Error bounds on the dipole moment μ_z of the adenine radical cation

The adenine radical cation, C₅H₅N₅⁺, has the SMILES Nc1ncnc2[nH]cnc12 when neutral, whose order numbers its heavy atoms. It is held planar, with these (y, z) in Å: N1 (1.87, −1.70), C2 (0.65, −1.18), N3 (−0.42, −2.02), C4 (−1.63, −1.50), N5 (−1.99, −0.16), C6 (−0.95, 0.63), N7 (−0.89, 2.02), C8 (0.42, 2.36), N9 (1.25, 1.30), C10 (0.42, 0.24), H on N1 (1.97, −2.71), H on N1 (2.70, −1.11). The other hydrogens lie on the outer bisectors, with C–H = 1.09 Å and N–H = 1.01 Å. Ĥ is the Coulomb Hamiltonian of 7 of its 11 valence π electrons (62 electrons in all are frozen) in 8 orbitals: π₃² π₄² π₅² π₆¹ of Hartree–Fock (ROHF) in 6-31G, and the 4 virtual π combinations closest to the STO-3G space. Its rounded integrals define a finite-basis problem, not the continuum one. Energies are in mEh, with totals counted from E(ROHF) = −464.011 Eh. The spin-averaged Fock levels are π₃ −689 (28% on N5), π₄ −625 (32% on N7), π₅ −580 (37% on N3), π₆ −380 (25% on C10), π₇ −26 (26% on C2), π₈ 20 (30% on C6), π₉ 73 (33% on C8) and π₁₀ 215. Percentages are uncertified weights of orbitals on atoms and, below, of vectors in excitations i → a of the ROHF determinant (only the largest are listed).

ψ is the lowest of 2352 ²A″ states (in Cs), and A is the dipole moment μ_z, Σqz over all charges q, about the centre of nuclear charge (in D). Operators are projected on these states. Enclose ⟨A⟩ in ψ from the means E, a and standard deviations σ, Δ of Ĥ, A in trial states φ: configuration interaction with at most a given number of unpaired electrons, the seniority. A sharp floor under the second level may be used. Bounds are rounded outwards. Widths are taken from the printed bounds; other table entries, intermediate steps and diagnostics use unrounded values.

As an exception, ratios quoted in the text come from the printed numbers. Bounds on sin θ and the margin after ± are rounded up, and the worst-case cos θ down.

The one-electron matrix of A has the rounded eigenvalues −10.98, −6.78, −4.13, −1.18, 0.6, 6.43, 7.4, 9.12, and the frozen electrons add 0.83. Filling the unrounded ones from either end with 4 up spins and 3 down spins gives A₋ = −44.2 ≤ A ≤ A₊ = 47.4. Shell by shell, ROHF gives 0.825 (frozen electrons) + 2×1.324 (π₃) − 2×3.606 (π₄) + 2×3.690 (π₅) − 1.141 (π₆) ≈ 2.50. The determinant's Δ² = 4.39² (π₆ → π₇) + 2×2.51² (π₅ → π₈) + 2×2.07² (π₄ → π₈) + 2.62² (π₄ → π₆) + 2.57² (π₅ → π₆) + 1.86² (π₃ → π₆) + … ≈ 7.94², and its σ² = 217² is 7.9% π₅² → π₈², 6.0% π₄² → π₉² and 5.2% π₃ π₅ → π₈ π₁₀. The second ²A″ level (81% π₅ → π₆), rounded down, is β = 25. A verified Cholesky factorization of Ĥ − β plus a rank-one term proves that only ψ lies below it (this step needs the whole matrix, and is not timed below).

Write ψ = φ cos θ + χ sin θ, with χ ⊥ φ. Any admixture of levels above β adds to the spread of φ's energy, so (Temple, Eckart) tan θ ≤ σ/(β − E), which for seniority 5 is 17.68/(25 + 58.1): at worst, sin θ = 0.2081 and cos θ = 0.9781. If B ⪰ 0 has mean b in φ, Cauchy–Schwarz gives ⟨B⟩ ≥ ⟨ψ|B|φ⟩²/b ≥ (b cos θ − Δ sin θ)²/b for a positive bracket (Weinhold). Here a = 1.67 and Δ = 7.308. For B = A + 44.2 the bracket is 45.87×0.9781 − 7.308×0.2081 = 43.34, so ⟨A⟩ ≥ −44.2 + 43.34²/45.87 ≈ −3.3. For B = 47.4 − A the bracket is 45.73×0.9781 − 7.308×0.2081 = 43.21, so ⟨A⟩ ≤ 47.4 − 43.21²/45.73 ≈ 6.6. Without Δ, the bound a ± (A₊ − A₋) sin θ = 1.67 ± 19.1 is 3.9 times as wide.

The same steps for each trial state, with the milliseconds taken to find it, give:
φ | dimension | ms | E | σ | a | Δ | sin θ ≤ | lower | upper
ROHF | 1 | <0.1 | 0.0 | 217 | 2.50 | 7.94 | 0.994 | A₋ | A₊
seniority 1 | 280 | 3 | −17.9 | 184 | 2.38 | 7.93 | 0.974 | −44.1 | 47.3
seniority 3 | 1400 | 250 | −47.0 | 110 | 1.81 | 7.45 | 0.837 | −36.4 | 39.7
seniority 5 | 2240 | 990 | −58.1 | 17.7 | 1.67 | 7.31 | 0.209 | −3.3 | 6.6

Every interval contains the ROHF value, 2.499, so the direction of the correlation shift is not decided. The sign of ⟨A⟩ is left open. The width at seniority 5 is 12 times 0.833, the distance from ROHF's 2.499 to the uncertified true 1.666.

Diagonalization (uncertified) gives E₀ = −58.35 and ⟨A⟩ = 1.666, and locates the slack. For some of the trial states, the table compares the bound on sin θ that an exact E₀ would allow with the true value, and then shows what the error χ is made of and how much it changes ⟨A⟩:
φ | E − E₀ | Eckart's √((E − E₀)/(β − E₀)) | true sin θ | χ | unsigned cosine of χ and (A − a)φ | linear term, sin 2θ ⟨χ, Aφ⟩ | ⟨A⟩ − a
seniority 5 | 0.20 | 0.050 | 0.012 | 83% triples | 0.017 | −0.0030 | −0.0032

At seniority 5, the bound on sin θ is 17 times the truth: it allows for an error only 83.4 above E₀, while the root-mean-square excitation is 1480. For seniority 5, (A − a)φ is 89% singles and χ mainly triples, and taking the two as parallel overstates the linear term 59-fold.

With seniority 5's sin θ ≤ 0.209, other observables are bounded too:
observable | range | ROHF | a | Δ | lower | upper
electric field gradient at N7, Σq(3x² − r²)/r⁵ over all other charges q, about that nucleus (in a.u.) | [−2.37, 0.96] | −0.74 | −0.72 | 1.09 | −1.21 | −0.23
quadrupole moment Θ_xx, ½Σq(3x² − r²) over all charges q, about the centre of nuclear charge (in ea₀²) | [−37.6, 1.6] | −16.5 | −16.7 | 5.29 | −19.8 | −13.8